Cluster expansion of a lattice gas on the Lieb lattice: how to share the energy among clusters

The infinite Lieb lattice consists of the integer points (x, y) with no odd coordinate (type A) or one (type B), with metric R² = x² + y². Each site has an occupation n = 0 or 1, and H = Σ V nᵢnⱼ + Σ W nᵢnⱼnₖ − Σ μ nᵢ, counting each pair once, with couplings labelled by symmetry class. W₁ acts on every image of the right triangle (0,0), (1,0), (0,1) (4/3 per site). W₂ acts on every image of the straight row (0,0), (1,0), (2,0) (2/3 per site).

class | R² | example | pairs per site
1 | 1 | (0,0) to (1,0), A–B | 4/3
2 | 2 | (1,0) to (0,1), B–B | 4/3

Bound the ground-state energy per site, E₀, for (V₁, V₂, W₁, W₂, μ) = (3, 2, 1, 1, 13), (3, 1, −1, 1, 2) and (3, 1, 1, −1, 5).

With spatial averages θ = ⟨n⟩, P = ⟨nᵢnⱼ⟩ and T = ⟨nᵢnⱼnₖ⟩, the energy per site is E = (4/3)V₁P₁ + (4/3)V₂P₂ + (4/3)W₁T₁ + (2/3)W₂T₂ − (1/3)μθ_A − (2/3)μθ_B. If a cluster's energy ε averages to E over its symmetry images, then E₀ ≥ min ε. Equal shares divide each coefficient by the number of such terms in the cluster. Optimized shares, from a linear program, move weight between terms that are congruent under the lattice's symmetries. Consistent marginals also allow differences of congruent products that are not in H, which average to zero too. Every bound is checked exactly on all states. The clusters need not be nested, and a site's letter also stands for its value.

sites | cluster | terms in θ_A, θ_B, P₁, P₂, T₁, T₂ | states up to symmetry
5 | a (0,0), b (1,0), c (2,0), d (0,1), e (2,1) | 2, 3, 4, 2, 2, 1 | 20
8 | a (0,0), b (1,0), c (2,0), d (0,1), e (2,1), f (0,2), g (1,2), k (2,2) | 4, 4, 8, 4, 4, 4 | 51
9 | a (0,−1), b (2,−1), c (−1,0), d (0,0), e (1,0), f (2,0), g (3,0), k (0,1), l (2,1) | 2, 7, 8, 8, 8, 1 | 176
11 | a (1,−2), b (0,−1), c (2,−1), d (−1,0), e (0,0), f (1,0), g (2,0), k (3,0), l (0,1), m (2,1), o (1,2) | 2, 9, 8, 12, 8, 1 | 624

The 5-site cluster can be checked by hand. The table below lists its states up to symmetry, with their sums of the terms in θ_A, θ_B, P₁, P₂, T₁, T₂, and their energies.
For (3, 2, 1, 1, 13), equal shares for (θ_A, θ_B, P₁, P₂, T₁, T₂) are (−13/6, −26/9, 1, 4/3, 2/3, 2/3), which gives ε₁ ≥ −73/9. Adding (5/6)(ad + ce) − (5/6)(ab + bc), which averages to 0, gives ε₁′ ≥ −58/9.
For (3, 1, −1, 1, 2), equal shares are (−1/3, −4/9, 1, 2/3, −2/3, 2/3), which gives ε₂ ≥ −8/9. Adding (1/9)(d + e) − (2/9)b, which averages to 0, gives ε₂′ ≥ −2/3.
For (3, 1, 1, −1, 5), equal shares are (−5/6, −10/9, 1, 2/3, 2/3, −2/3), which gives ε₃ ≥ −20/9. Adding (1/9)(d + e) − (2/9)b, which averages to 0, gives ε₃′ ≥ −2.

abcde | sums of its terms | 18ε₁ | 18ε₁′ | 9ε₂ | 3ε₂′ | 18ε₃ | 6ε₃′
00000 | 0, 0, 0, 0, 0, 0 | 0 | 0 | 0 | 0 | 0 | 0
00001 | 0, 1, 0, 0, 0, 0 | −52 | −52 | −4 | −1 | −20 | −6
00011 | 0, 2, 0, 0, 0, 0 | −104 | −104 | −8 | −2 | −40 | −12
00100 | 1, 0, 0, 0, 0, 0 | −39 | −39 | −3 | −1 | −15 | −5
00101 | 1, 1, 1, 0, 0, 0 | −73 | −58 | 2 | 1 | −17 | −5
00110 | 1, 1, 0, 0, 0, 0 | −91 | −91 | −7 | −2 | −35 | −11
00111 | 1, 2, 1, 0, 0, 0 | −125 | −110 | −2 | 0 | −37 | −11
01000 | 0, 1, 0, 0, 0, 0 | −52 | −52 | −4 | −2 | −20 | −8
01001 | 0, 2, 0, 1, 0, 0 | −80 | −80 | −2 | −1 | −28 | −10
01011 | 0, 3, 0, 2, 0, 0 | −108 | −108 | 0 | 0 | −36 | −12
01100 | 1, 1, 1, 0, 0, 0 | −73 | −88 | 2 | 0 | −17 | −7
01101 | 1, 2, 2, 1, 1, 0 | −71 | −71 | 7 | 2 | 5 | 1
01110 | 1, 2, 1, 1, 0, 0 | −101 | −116 | 4 | 1 | −25 | −9
01111 | 1, 3, 2, 2, 1, 0 | −99 | −99 | 9 | 3 | −3 | −1
10100 | 2, 0, 0, 0, 0, 0 | −78 | −78 | −6 | −2 | −30 | −10
10101 | 2, 1, 1, 0, 0, 0 | −112 | −97 | −1 | 0 | −32 | −10
10111 | 2, 2, 2, 0, 0, 0 | −146 | −116 | 4 | 2 | −34 | −10
11100 | 2, 1, 2, 0, 0, 1 | −82 | −112 | 14 | 4 | −26 | −10
11101 | 2, 2, 3, 1, 1, 1 | −80 | −95 | 19 | 6 | −4 | −2
11111 | 2, 3, 4, 2, 2, 1 | −78 | −78 | 24 | 8 | 18 | 6

For (3, 2, 1, 1, 13), take vacancies only where x ≡ 1 mod 2 (3-site cell). Its moments (θ_A, θ_B, P₁, P₂, T₁, T₂) are (1, 1/2, 1/2, 0, 0, 1/2), so E₀ ≤ −19/3. The table gives a lowest state of each cluster under equal shares, and its lower bounds. Gaps, in brackets, are relative to the ordering energy (a uniformly random configuration’s energy minus this one’s), −55/12 + 19/3 = 7/4. An entry “same” repeats the bound to its left.

sites | lowest state | equal | optimized | marginals
5 | 10111 | −73/9 (102%) | −58/9 (6.3%) | same
8 | 01011101 | −19/3 | same | same
9 | 110101011 | −51/7 (54%) | −58/9 (6.3%) | same
11 | 11101010111 | −65/9 (51%) | −58/9 (6.3%) | −19/3

So E₀ = −19/3. On 5 sites equal shares pick 10111, which, averaged over the cluster's symmetries, gives ⟨ab⟩ = 0 but ⟨ad⟩ = 1, although these are congruent. On 11 sites optimized shares still allow 01101010110 (1/3) and 10111101011 (2/3), which give ⟨bfm⟩ = 0 but ⟨abd⟩ = 1/3.

For (3, 1, −1, 1, 2), take particles only where x ≡ 1 mod 2 (3-site cell). Its moments are (0, 1/2, 0, 0, 0, 0), so E₀ ≤ −2/3. Gaps, in brackets, are relative to the ordering energy, 1/4 + 2/3 = 11/12. Consistent marginals gain nothing over optimized shares on these clusters.

sites | lowest state | equal | optimized
5 | 00011 | −8/9 (24%) | −2/3
8 | 00011000 | −2/3 | same
9 | 110000011 | −16/21 (10%) | −2/3
11 | 10001010001 | −26/27 (32%) | −2/3

So E₀ = −2/3. On 5 sites equal shares pick 00011, which gives ⟨b⟩ = 0 but ⟨d⟩ = 1.

For (3, 1, 1, −1, 5), take vacancies on type A and particles on type B. Its moments are (0, 1, 0, 1, 0, 0), so E₀ ≤ −2. Gaps, in brackets, are relative to the ordering energy, −13/12 + 2 = 11/12. Consistent marginals gain nothing over optimized shares on these clusters.

sites | lowest state | equal | optimized
5 | 00011 | −20/9 (24%) | −2
8 | 01011010 | −2 | same
9 | 111000111 | −46/21 (21%) | −2
11 | 10001110001 | −22/9 (48%) | −2

So E₀ = −2.

The linear programs for the two largest clusters took 0.07 s on 9 sites and 0.3 s on 11 sites.